Testing the correlations of four spins 1/2

Let Cᵢⱼ = 4⟨Sᵢ·Sⱼ⟩, with ħ = 1. Does any state have these values?
  (a) C₁₂ = −2.1, C₁₃ = 0, C₁₄ = −0.5, C₂₃ = −0.9, C₂₄ = 0, C₃₄ = −2.1
  (b) C₁₂ = −0.8, C₁₃ = −0.2, C₁₄ = −0.2, C₂₃ = −0.2, C₂₄ = −0.2, C₃₄ = −2
  (c) C₁₂ = −0.8, C₁₃ = −2.1, C₁₄ = −0.1, C₂₃ = −0.1, C₂₄ = −1.9, C₃₄ = −0.9
  (d) C₁₂ = −0.5, C₁₃ = −0.8, C₁₄ = −1, C₂₃ = −0.3, C₂₄ = −1.6, C₃₄ = −0.3

(a) Each lies in a pair's range, [−3, 1]. The total spin S of a group fixes Σ Sᵢ·Sⱼ over its pairs at [S(S+1) − Σ s(s+1)]/2, and two groups with largest spins a ≥ b have a scalar product of at least −b(a + 1). So sums of C have floors, which the tables test on each group of sites.

For three sites, the sum over all pairs is at least 4·(3/4 − 3·(3/4))/2, at S = 1/2. The sum from each site in turn to the rest, such as C₁₂ + C₁₃, is at least 4·(−1/2)·2.
sites | all pairs ≥ −3 | each site with the rest ≥ −4
1 2 3 | −3 | −2.1, −3, −0.9
1 2 4 | −2.6 | −2.6, −2.1, −0.5
1 3 4 | −2.6 | −0.5, −2.1, −2.6
2 3 4 | −3 | −0.9, −3, −2.1

For four sites, the sum over all pairs is at least 4·(0 − 4·(3/4))/2, at S = 0. The sum from each site in turn to the rest, such as C₁₂ + C₁₃ + C₁₄, is at least 4·(−1/2)·(5/2). The three ways of splitting them into two pairs give sums such as C₁₃ + C₁₄ + C₂₃ + C₂₄, of at least 4·(−1)·2.
sites | all pairs ≥ −6 | each site with the rest ≥ −5 | two against two ≥ −8
1 2 3 4 | −5.6 | −2.6, −3, −3, −2.6 | −1.4, −5.6, −4.2

All pass, which alone proves nothing. They belong to the mixture of 70% (1,2)(3,4), 20% (2,3)↓₁↑₄ and 10% (1,4)(2,3), where (i,j) is a singlet and an arrow a fully polarized spin.

(b) Each lies in a pair's range, [−3, 1].

sites | all pairs ≥ −3 | each site with the rest ≥ −4
1 2 3 | −1.2 | −1, −1, −0.4
1 2 4 | −1.2 | −1, −1, −0.4
1 3 4 | −2.4 | −0.4, −2.2, −2.2
2 3 4 | −2.4 | −0.4, −2.2, −2.2

sites | all pairs ≥ −6 | each site with the rest ≥ −5 | two against two ≥ −8
1 2 3 4 | −3.6 | −1.2, −1.2, −2.4, −2.4 | −0.8, −3.2, −3.2

All pass. They belong to the mixture of 70% (3,4)↑₁↓₂, 20% ↓₁↓₂↑₃↑₄ and 10% (1,2)↑₃↓₄.

(c) Each lies in a pair's range, [−3, 1].

sites | all pairs ≥ −3 | each site with the rest ≥ −4
1 2 3 | −3 | −2.9, −0.9, −2.2
1 2 4 | −2.8 | −0.9, −2.7, −2
1 3 4 | −3.1 | −2.2, −3, −1
2 3 4 | −2.9 | −2, −1, −2.8

So no state has them: C₁₃ + C₁₄ + C₃₄ = −2.1 − 0.1 − 0.9 = −3.1 is 3.3% beyond its floor.

(d) Each lies in a pair's range, [−3, 1].

sites | all pairs ≥ −3 | each site with the rest ≥ −4
1 2 3 | −1.6 | −1.3, −0.8, −1.1
1 2 4 | −3.1 | −1.5, −2.1, −2.6
1 3 4 | −2.1 | −1.8, −1.1, −1.3
2 3 4 | −2.2 | −1.9, −0.6, −1.9

So no state has them: C₁₂ + C₁₄ + C₂₄ = −0.5 − 1 − 1.6 = −3.1 is 3.3% beyond its floor.